Relaxation rate of a birth–death process with saturable gain

A count n = 0, 1, 2, … rises by one at rate b(n) = n + 16(n + 1)/(n + 5) (division + saturable gain) and falls by one at rate d(n) = 4n (decay). Bound the generator's gap Δ, with no cut-off on n.

Bounds are rounded outwards (lower ones down, upper ones up), and the constant B in Hardy's inequality is rounded up. Percentages come from the printed bounds.

For any observable f, the differences f(n+1) − f(n) decay under a tridiagonal matrix whose row n is −d(n), a(n) = b(n) + d(n+1), −b(n+1). Constants drop out, so its lowest level is Δ. A positive trial vector with successive ratios v(n) gives Chen's Barta-type bound Δ ≥ inf κ(n), κ = a(n) − d(n)/v(n−1) − b(n+1)v(n).
With v = 1, κ = (3n² + 33n + 26)/[(n + 5)(n + 6)], and runs 13/15, 31/21, 13/7, 19/9, 103/45, 133/55, …. Its least value is at n = 0, so Δ ≥ 13/15.

From π(n+1)/π(n) = b(n)/d(n+1), the equilibrium π runs 0.2695, 0.2156, 0.1707, 0.1260, 0.0866, 0.0558, 0.0340, 0.0196, 0.0108, 0.0057, 0.0029, …, with median 2. Hardy's inequality gives Δ ≥ 1/(4B), where B is the largest product of a tail's probability and the resistance Σ1/(πb) between it and the median. From the unrounded π, the largest on each side are 0.2695 × 1.892 for n ≤ 0 and 0.2182 × 1.383 for n ≥ 4. So Δ ≥ 1/(4 × 0.51) ≥ 0.490.

To force κ ≥ x, take p(n) = b(n+1)v(n) from the pivots p(n) = a(n) − x − b(n)d(n)/p(n−1):
n | b | d | a | p at x = 1.84, rounded down | at 1.86, up
0 | 3.2 | 0 | 7.2 | 5.36 | 5.34
1 | 19/3 | 4 | 43/3 | 7.766 | 7.73
2 | 62/7 | 8 | 146/7 | 9.893 | 9.831
3 | 11 | 12 | 27 | 11.81 | 11.72
4 | 116/9 | 16 | 296/9 | 13.58 | 13.44
5 | 14.6 | 20 | 38.6 | 15.25 | 15.02
6 | 178/11 | 24 | 486/11 | 16.87 | 16.47
7 | 53/3 | 28 | 149/3 | 18.5 | 17.78
8 | 248/13 | 32 | 716/13 | 20.23 | 18.89
9 | 143/7 | 36 | 423/7 | 22.23 | 19.64
10 | 326/15 | 40 | 986/15 | – | 19.61
11 | 23 | 44 | 71 | – | 17.54
12 | 412/17 | 48 | 1296/17 | – | 8.053
13 | 229/9 | 52 | 733/9 | – | −84.71
As p(9) ≥ b(10), continue with v = 1. Then κ(10 + j) − 1.84 ≥ (29j² + 899j + 5360)/[25(j + 15)(j + 16)] ≥ 0, so Δ ≥ 1.84. The pivot −84.71 shows that a finite block has a level at or below 1.86, so Δ ≤ 1.86.

The same two tests, with x optimized:
pivots kept | tail v | Δ ≥ | Δ ≤ | width over the best upper bound | seconds
3 | 1 | 1.46 | 3.47 | 109% | 0.1
6 | 1 | 1.775 | 2.25 | 26% | 0.1
9 | 1 | 1.840 | 1.939 | 5.3% | 0.1
12 | 1 | 1.8502 | 1.866 | 0.85% | 0.1
15 | 1 | 1.85129 | 1.8532 | 0.10% | 0.1
18 | 1 | 1.85138 | 1.85157 | 0.010% | 0.1
21 | 1 | 1.85139 | 1.85141 | 0.0011% | 0.1

So 1.85139 ≤ Δ ≤ 1.85141, a width of 0.0011% of the upper bound. Hardy reaches 26% of that bound, and v = 1 reaches 47%. The test function n has ⟨b⟩/Var n ≈ 8.41/4.42, about 1.03 times that bound (uncertified).